Uncertainty principles compared for a cubic potential in three dimensions

A particle in three dimensions has H = −∇² + V with V = r³/4 + 9r² − 2r (ħ²/2m = 1). E₀ is its lowest energy with angular momentum ℓ = 2. Find which inequalities for the kinetic energy T bound E₀, and how well.

Bounds are rounded outwards (lower ones down, upper ones up). Gaps and percentages come from the rounded numbers as printed.

Writing ψ = r²Yf(r), with Y a spherical harmonic, makes f a radial function in 7 dimensions, with ∇²f = f″ + 6f′/r and weight r⁶.

The radial field r^q has divergence (q + 6)r^(q − 1), so Cauchy–Schwarz gives 4T⟨r^(2q)⟩ ≥ (q + 6)²⟨r^(q − 1)⟩². The power means ⟨r^k⟩^(1/k) grow with k.

Hardy, q = −1. T ≥ (25/4)⟨1/r²⟩, so H ≥ U = r³/4 + 9r² − 2r + 25/(4r²), and
  r²(U − 53/4) = r⁵/4 + 9r⁴ − 2r³ − 53r²/4 + 25/4 = (r − 11/12)²(r³/4 + 227r²/24 + 2905r/192 + 7847/1728) + 2(r − 11/10)² + 4873r/414720 + 88489/6220800 ≥ 0
gives E₀ ≥ 53/4 = 13.25.

Coulomb, q = 0. With s = 1/⟨1/r⟩, T ≥ 9/s². But ⟨r⟩ ≥ s points the wrong way for −2r, so the minimum of s³/4 + 9s² − 2s + 9/s², about 16.24, is not shown to be a bound.

Heisenberg, q = 1. With s = √⟨r²⟩, T ≥ 49/(4s²), while ⟨r³⟩ ≥ s³, ⟨r²⟩ = s² and ⟨r⟩ ≤ s. So ⟨H⟩ ≥ F = s³/4 + 9s² − 2s + 49/(4s²), and
  s²(F − 229/12) = s⁵/4 + 9s⁴ − 2s³ − 229s²/12 + 49/4 = (s − 11/10)²(s³/4 + 191s²/20 + 7483s/400 + 28553/3000) + (s − 17/20)² + 67s/24000 + 3337/300000 ≥ 0
gives E₀ ≥ 229/12 > 19.0833.

Upper bound. The mean energy of any trial state is at least E₀. The state f = e^(−a²r²/2) has ⟨rⁿ⁺²⟩/⟨rⁿ⟩ = (n + 7)/(2a²) and ⟨r⟩ = 16/(5√π·a), and kinetic energy 7a²/2. So ⟨H⟩ = 7a²/2 + 16/(5√π·a³) + 63/(2a²) − 32/(5√π·a), which has a minimum near a = 1.71, and a = 43/25 gives E₀ ≤ 12943/1250 + 50000/(79507√π) + 39375/3698 − 160/(43√π) < 19.2576.

So 19.0833 ≤ E₀ ≤ 19.2576, a gap of 0.90% of the height above the bottom of the well (19.4). Numerically (uncertified) E₀ ≈ 19.25546. On the same scale the lower bounds 13.2500 and 19.0833 miss it by 31% and 0.89%, and the upper by 0.011%.